Magnetization steps of spins 1/2 on a 24-site fragment of the triangular lattice

All 24 sites have spin s = 1/2. H = Σ J Sᵢ·Sⱼ over 36 bonds:
J = 1 on the path 6–7–…–11, the path 14–15–…–19, 1–2, 1–4, 2–4, 3–6, 3–7, 4–8, 4–9, 5–10, 5–11, 7–12, 8–12, 9–13, 10–13, 12–15, 12–16, 13–17, 13–18, 14–20, 15–20, 16–21, 17–21, 18–22, 19–22, 21–23, 21–24, 23–24
Bound the lowest energy E(S) of each total spin. With M the total Sᶻ, which M are provably the ground state's in H − hM?

Bounds on E(S) are rounded outwards (lower ones down, upper ones up). Gaps, steps and percentages come from the printed numbers.

The polarized state has E(12) = 36×0.25 = 9. A magnon Σ uᵢS⁻ᵢ lowers this by ε if εuᵢ = Σⱼ J sⱼ(uᵢ − uⱼ). Here Σⱼ J sⱼ is 1 on {1,2,3,5,6,11,14,19,20,22,23,24} and 2 on {4,7,8,9,10,12,13,15,16,17,18,21}, which leads to ε(ε − 3/2)⁶(ε − 3)(ε² − (5/2)ε + 1/2)(ε² − (7/2)ε + 2)(ε³ − 4ε² + (7/2)ε − 3/8)²(ε³ − 5ε² + (13/2)ε − 9/8)² = 0. The largest ε is 3. Magnons are bosons whose hard cores and SᶻSᶻ repulsion (J > 0) only raise the energy, so E(12 − k) ≥ 9 − 3k, and ε is the saturation field. A mode with this ε has u = 1 on {8,13,16} and −1 on {9,12,17}, and 0 elsewhere.

For S = 6, split H − (4/3)M into solvable pieces and their symmetry images, whose minima add up to a lower bound. S(A) sums the spins on the sites A, and a ⊗ b → c gives the sizes of two spins and of their sum. M′ is a piece's own M:
  (1/3) S₁·S₂ − (1/3)M′ is least at 1/2 ⊗ 1/2 → 0: (1/3)×(−3/4) − (1/3)×0 = −1/4; likewise S₃·S₆, S₅·S₁₁, S₁₄·S₂₀, S₁₉·S₂₂ and S₂₃·S₂₄
  (1/3) S₈·S₉ − (1/3)M′ is least at 1/2 ⊗ 1/2 → 0: (1/3)×(−3/4) − (1/3)×0 = −1/4; likewise S₈·S₁₂, S₉·S₁₃, S₁₂·S₁₆, S₁₃·S₁₇ and S₁₆·S₁₇
  (1/3) S₄·S(1,2,8,9) is least at 1/2 ⊗ 2 → 3/2: (1/3)×(−3/2) = −1/2 [6 images]
  (1/3) S(1,2,4)² − M′ is least at spin 1/2: (1/3)×(3/4) − 1×(1/2) = −1/4; likewise S(3,6,7)², S(5,10,11)², S(14,15,20)², S(18,19,22)² and S(21,23,24)²
  (1/3) S(4,8,9)² − (1/3)M′ is least at spin 1/2: (1/3)×(3/4) − (1/3)×(1/2) = 1/12; likewise S(7,8,12)², S(9,10,13)², S(12,15,16)², S(13,17,18)² and S(16,17,21)²
Bonds in several pieces get their full J: 2/3 + 1/3 = 1 on 1–2, 1–4, 4–8, 8–9 (and bonds equivalent by symmetry). The pieces' fields total 1 + 1/3 = 4/3 on 1…7, 10, 11, 14, 15, 18…24; 4×1/3 = 4/3 on 8, 9, 12, 13, 16, 17. Subtract the squares' s(s+1) terms, 9. The sum is −6×1/4 − 6×1/4 − 6×1/2 − 6×1/4 + 6×1/12 − 9 = −16, so at M = S, E(S) ≥ −16 + (4/3)S.

A moment bound minimizes ⟨H⟩ requiring only ⟨O†O⟩ ≥ 0 for spin polynomials O of a given degree (at degree 3, scalars and vectors on connected sites), and that S² acts as S(S+1) in the moments used. From degree 2 it also uses two facts about a sector's lowest state: ⟨[H, Sᵢ·Sⱼ×Sₖ]⟩ = 0, and ⟨[O, [H, O]]⟩ ≥ 0 for O = Σ c Sᵢ·Sⱼ. At S = 6 the sizes are 20 (<0.1 s), 996 (4 s) and 1746 (9 s) moments. Certified bounds on E(S), with the pieces retuned for each S:
S | multiplets | magnons ≥ | pieces ≥ | degree 1 ≥ | degree 2 ≥ | degree 3 ≥ | trial ≤
11 | 23 | 6.000 | 6.000 | −6.432 | 5.860 | 5.999 | 6.000
10 | 252 | 3.000 | 3.000 | −8.787 | 2.849 | 3.139 | 3.183
9 | 1748 | 0.000 | 0.000 | −10.296 | 0.195 | 0.425 | 0.499
8 | 8602 | −3.000 | −3.000 | −11.190 | −2.189 | −1.993 | −1.897
7 | 31,878 | −6.000 | −6.000 | −11.909 | −4.320 | −4.147 | −4.039
6 | 92,092 | −9.000 | −8.000 | −12.495 | −6.187 | −6.096 | −6.073
5 | 211,508 | −12.000 | −9.000 | −12.948 | −7.240 | −6.990 | −6.891
4 | 389,367 | −15.000 | −9.000 | −13.266 | −7.978 | −7.706 | −7.526
3 | 572,033 | −18.000 | −9.000 | −13.451 | −8.488 | −8.211 | −7.943
2 | 653,752 | −21.000 | −9.000 | −13.501 | −8.802 | −8.591 | −8.413
1 | 534,888 | −24.000 | −9.000 | −13.501 | −8.955 | −8.852 | −8.756
0 | 208,012 | −27.000 | −9.000 | −13.501 | −9.001 | −9.001 | −8.999

Relative to the spectrum's width, about 9 + 8.999 = 17.999, the worst gaps to the trial energies are 100% for magnons (at S = 0), 12% for pieces (at S = 5), 69% for degree 1 (at S = 11), 3.0% for degree 2 (at S = 3) and 1.5% for degree 3 (at S = 3).

M = S is lowest wherever its trial energy − hS is below the lower bound − hS′ of every other spin S′. That proves these steps below saturation:
  M = 0 between h = 0 and −8.852 + 8.999 = 0.147
  M = 6 between h = −6.073 + 6.99 = 0.917 and −4.147 + 6.073 = 1.926
  M = 8 between h = −1.897 + 4.147 = 2.25 and 0.425 + 1.897 = 2.322
  M = 9 between h = 0.499 + 1.993 = 2.492 and 3.139 − 0.499 = 2.64
  M = 10 between h = 3.183 − 0.425 = 2.758 and 6 − 3.183 = 2.817
  M = 11 between h = 6 − 3.139 = 2.861 and 9 − 6 = 3
The widest of these, at 1/2 of the full M, spans 34% of the saturation field. The table leaves M = 1, 2, 3, 4, 5 and 7 undecided.